Thermal correlation of the spin-½ XXZ model on the diamond lattice with two types of bond at T = 16

The infinite diamond lattice has sites A and B in each cell (x,y,z). With a bare letter meaning cell 0, the bonds of type 1 are the translates of A–B and A–B(−1,0,0); those of type 2 are the translates of A–B(0,−1,0) and A–B(0,0,−1). Each site has Pauli matrices X, Y, Z, and H is the sum of −XᵢXⱼ − YᵢYⱼ − 4 ZᵢZⱼ over bonds of type 1 and (1/2) XᵢXⱼ + (1/2) YᵢYⱼ + 2 ZᵢZⱼ over bonds of type 2. Bound ⟨Z₁Z₂⟩, where spin 1 is on A and spin 2 is on B, in any equilibrium state at temperature T = 16 that has all of H's symmetries.

Bounds are rounded outwards (lower ones down, upper ones up), unless marked "about". Gaps come from the printed numbers.

In equilibrium no local operator a can lower the free energy, which gives the energy–entropy balance ⟨a†[H,a]⟩/T ≥ ⟨a†a⟩ ln(⟨a†a⟩/⟨aa†⟩). The right side is convex, and so at least its tangent (1 + t)⟨a†a⟩ − c⟨aa†⟩ whenever c ≥ eᵗ.

Number the nearby sites 3 = B(−1,0,0), 4 = B(0,−1,0), 5 = B(0,0,−1), 6 = A(1,0,0), 7 = A(0,1,0), 8 = A(0,0,1). Then [H, X₁] = 2iZ₁Y₂ − 8iY₁Z₂ + 2iZ₁Y₃ − 8iY₁Z₃ − iZ₁Y₄ + 4iY₁Z₄ − iZ₁Y₅ + 4iY₁Z₅ and [H, Z₁] = 2iY₁X₂ − 2iX₁Y₂ + 2iY₁X₃ − 2iX₁Y₃ − iY₁X₄ + iX₁Y₄ − iY₁X₅ + iX₁Y₅, and so on. Symmetry, with complex conjugation, reduces the averages needed below to m₁ = ⟨Z₁Z₂⟩, m₂ = ⟨X₁X₂⟩, m₃ = ⟨X₁X₄⟩, m₄ = ⟨Z₁Z₄⟩, m₅ = ⟨X₂X₃⟩, m₆ = ⟨X₂X₄⟩, m₇ = ⟨Z₂Z₃⟩ and m₈ = ⟨Z₂Z₄⟩. Each inequality is scaled to whole numbers.

For a lower bound:
a = X₂ − X₁ − iY₁Z₂ + iZ₁Y₂ has ⟨a†a⟩ = 4 − 4m₁ − 8m₂, ⟨aa†⟩ = 4 + 4m₁ and ⟨a†[H,a]⟩ = −40 + 72m₁ + 96m₂ − 16m₃ − 32m₄ − 16m₅ + 16m₆ − 32m₇ + 32m₈, and with t = 1/4, c = 9/7 gives −33 + 205m₁ + 224m₂ − 14m₃ − 28m₄ − 14m₅ + 14m₆ − 28m₇ + 28m₈ ≥ 0.
a = X₂ + X₁ + iY₁Z₂ + iZ₁Y₂ has ⟨a†a⟩ = 4 − 4m₁ + 8m₂, ⟨aa†⟩ = 4 + 4m₁ and ⟨a†[H,a]⟩ = −24 + 56m₁ − 32m₂ − 16m₃ − 32m₄ + 16m₅ − 16m₆ − 32m₇ + 32m₈, and with t = 1/2, c = 5/3 gives −5 + 97m₁ − 84m₂ − 6m₃ − 12m₄ + 6m₅ − 6m₆ − 12m₇ + 12m₈ ≥ 0.
The positive operator (1 − Z₂Z₄)(1 + Z₁Z₄) gives 1 − m₁ + m₄ − m₈ ≥ 0.
The positive operator (1 + Z₂Z₃)(1 + Z₁Z₃) gives 1 + 2m₁ + m₇ ≥ 0.
Added with weights 3, 8, 169, 169, these make 199 + 1560m₁ − 90m₃ − 11m₄ + 6m₅ − 6m₆ − 11m₇ + 11m₈ ≥ 0. As no m exceeds 1 in size, m₁ ≥ −167/780, about −0.214.

For an upper bound:
a = X₂ + X₁ − iY₁Z₂ − iZ₁Y₂ has ⟨a†a⟩ = 4 + 4m₁, ⟨aa†⟩ = 4 − 4m₁ + 8m₂ and ⟨a†[H,a]⟩ = 24 + 56m₁ + 16m₂ − 16m₃ − 32m₄ + 32m₇ − 32m₈, and with t = 3/2, c = 9/2 gives 19 − 49m₁ + 74m₂ − 2m₃ − 4m₄ + 4m₇ − 4m₈ ≥ 0.
a = X₂ − X₁ + iY₁Z₂ − iZ₁Y₂ has ⟨a†a⟩ = 4 + 4m₁, ⟨aa†⟩ = 4 − 4m₁ − 8m₂ and ⟨a†[H,a]⟩ = 40 + 72m₁ + 16m₂ − 16m₃ − 32m₄ + 32m₇ − 32m₈, and with t = 2, c = 15/2 gives 41 − 75m₁ − 118m₂ − 2m₃ − 4m₄ + 4m₇ − 4m₈ ≥ 0.
The positive operator (1 + Z₂Z₄)(1 + Z₁Z₄) gives 1 + m₁ + m₄ + m₈ ≥ 0.
Added with weights 8, 5, 49, these make 406 − 718m₁ + 2m₂ − 26m₃ − 3m₄ + 52m₇ − 3m₈ ≥ 0. As no m exceeds 1 in size, m₁ ≤ 246/359, about 0.685.

Imposing this for every a on k connected sites, at 12 equally spaced t up to ±1.1, with stationarity and positive density matrices on k + 1 sites, is a semidefinite program. Gaps are relative to a 14-site cluster's uncertified 0.24.
k | shapes of k sites | unknown averages | m₁ ≥ | m₁ ≤ | gap | time
1 | 1 | 4 | −0.863 | 1.000 | 776% | 0.1 s
2 | 2 | 10 | 0.053 | 0.549 | 207% | 0.3 s
3 | 3 | 118 | 0.144 | 0.415 | 113% | 2 s

At k = 3, the range is [−1.000, 1.000] without the balance inequalities, [0.134, 1.000] with only the negative t, [0.123, 0.417] with only the positive t, and [0.135, 0.450] with four t up to ±0.9. Leaving out stationarity changes neither end by as much as 0.001. At other temperatures, with the t spaced to suit, it is [0.056, 0.069] at T = 64, [0.098, 0.155] at T = 32, [0.126, 0.876] at T = 8 and [0.015, 1.000] at T = 4.